How much charge puts BeLi⁶⁺'s 1sσ level at −18?

An electron in ℝ³ has H = −½Δ − λ(4/r_A + 3/r_B) in atomic units, with A and B fixed 0.5 apart. 1sσ is the lowest level with axial angular momentum 0. We enclose the coupling λ at which its energy is −18.

Bounds are rounded outwards (lower ones down, upper ones up), and the denominator ⟨P·WP⟩ is rounded down. Gaps come from the printed bounds.

Put ξ = (r_A+r_B)/0.5, η = (r_B−r_A)/0.5 and ψ = e^(−1.5ξ)P(ξ,η). Times 2r_Ar_B, the equation becomes LP = λWP, with W = 3.5ξ + 0.5η ≥ 3 and
LP = −(ξ²−1)(P_ξξ − 3P_ξ) − 2ξ(P_ξ − 1.5P) − (1−η²)(P_ηη − 2.25P) + 2ηP_η.
L is symmetric for the weight e^(−3ξ), under which ξ and η are independent, with ⟨ξ⟩ = 4/3, ⟨ξ²⟩ = 17/9, ⟨ξ³⟩ = 26/9, ⟨ξ⁴⟩ = 131/27, ⟨η²⟩ = 1/3, ⟨η⁴⟩ = 1/5, ⟨η⁶⟩ = 1/7 and ⟨η⁸⟩ = 1/9.

λ is the lowest eigenvalue of this problem, and Temple's bound needs a floor ρ under the second. The values of 1/λ are the eigenvalues of the attraction relative to −½Δ + 18. For one charge Z they are (1/6)Z times 1 (once), 1/2, 1/3, …, from hydrogen's levels at m = 0. By Weyl's inequality, the sum's second is at most A's second plus B's first. So 1/λ₂ ≤ (2/3)(1/2) + (1/2)(1), and ρ = 6/5 will do. Adding the two top ones already gives λ ≥ 6/7.

L acts as
L(1) = 2.25 + 3ξ − 2.25η²,
L(ξη²) = −2ξ − 3η² + 6.25ξη² + 6ξ²η² − 2.25ξη⁴,
L(η) = 4.25η + 3ξη − 2.25η³,
L(η²) = −2 + 8.25η² + 3ξη² − 2.25η⁴,
L(ξ) = −3 + 0.25ξ + 6ξ² − 2.25ξη²,
so P = 10 + 2ξ + 4η + 5η² + ξη² has LP = 6.5 + 28.5ξ + 17η + 12ξ² + 12ξη + 15.75η² + 16.75ξη² − 9η³ + 6ξ²η² − 11.25η⁴ − 2.25ξη⁴ and WP = 35ξ + 5η + 7ξ² + 15ξη + 2η² + 17.5ξη² + 2.5η³ + 3.5ξ²η² + 0.5ξη³.
Then ⟨P·LP⟩/⟨P·WP⟩ ≈ 1272.79/1114.16, the mean, is between 1.1423 and 1.1424, so λ ≤ 1.1424. The residual f = LP − 1.14WP is
6.5 − 11.4ξ + 11.3η + 4.02ξ² − 5.1ξη + 13.47η² − 3.2ξη² − 11.85η³ + 2.01ξ²η² − 0.57ξη³ − 11.25η⁴ − 2.25ξη⁴.
Averaged over η, f² is about 87.486 − 243.87ξ + 262.44ξ² − 122.99ξ³ + 22.355ξ⁴, and its exact coefficients give ⟨f²⟩ ≤ 11.2. The variance is at most ⟨f²/W⟩/⟨P·WP⟩, and W ≥ 3 puts that under 11.2/(3×1114.16) ≤ 0.00336. Temple's bound, mean − variance/(ρ − mean), is λ ≥ 1.1423 − 0.00336/(6/5 − 1.1424) ≥ 1.083.

Goerisch's device recovers what W ≥ 3 wastes: for any polynomial w, ⟨f²/W⟩ ≤ 2⟨fw⟩ − ⟨Ww²⟩ + ⟨(f−Ww)²⟩/3. From 3.74 at w = 0, the best w of degrees (0,1) in ξ and η gives 3.02 (λ ≥ 1.0952), (1,2) gives 2.68 (λ ≥ 1.1005), (1,4) gives 2.11 (λ ≥ 1.1094), (2,6) gives 2.04 (λ ≥ 1.1105) and (4,8) gives 2.03 (λ ≥ 1.1106).

At w = 0, dropping any term but the 10 from 10 + 2ξ + 4η + 5η² + ξη² leaves [1.074, 1.143] without ξη², [0.90, 1.16] without 4η, [0.67, 1.16] without 5η² and [0.97, 1.15] without 2ξ.

Lehmann's method maximizes Temple's bound over all P of given degrees in ξ and η, still with ρ = 6/5. The small w has the same degrees as P, and the large w, which the gap refers to, one more in ξ and two more in η. Each row raises whichever degree turns out to help more.
degrees | λ ≥ (small w) | λ ≥ (large w) | λ ≤ | gap/λ | time
(0,0) | none | none | 1.179 | – | 1 ms
(0,1) | none | 0.382 | 1.163 | 69% | 2 ms
(0,2) | 0.989 | 1.045 | 1.144 | 8.7% | 3 ms
(1,2) | 1.105 | 1.116 | 1.141 | 2.2% | 7 ms
(1,3) | 1.1303 | 1.1336 | 1.1398 | 0.54% | 10 ms
(1,4) | 1.1365 | 1.1378 | 1.1398 | 0.18% | 20 ms
(2,4) | 1.13936 | 1.13948 | 1.13968 | 0.018% | 30 ms
(3,4) | 1.139551 | 1.139595 | 1.139678 | 0.0073% | 60 ms
(3,5) | 1.139650 | 1.139660 | 1.139677 | 0.0015% | 90 ms

By scaling, charges 4 and 3 at the distance 0.5λ have the energy (−18)/λ². By the virial theorem, distance times energy falls as they part, so BeLi⁶⁺ at 0.5 has 1sσ above (−18)/1.13966 ≥ −15.80.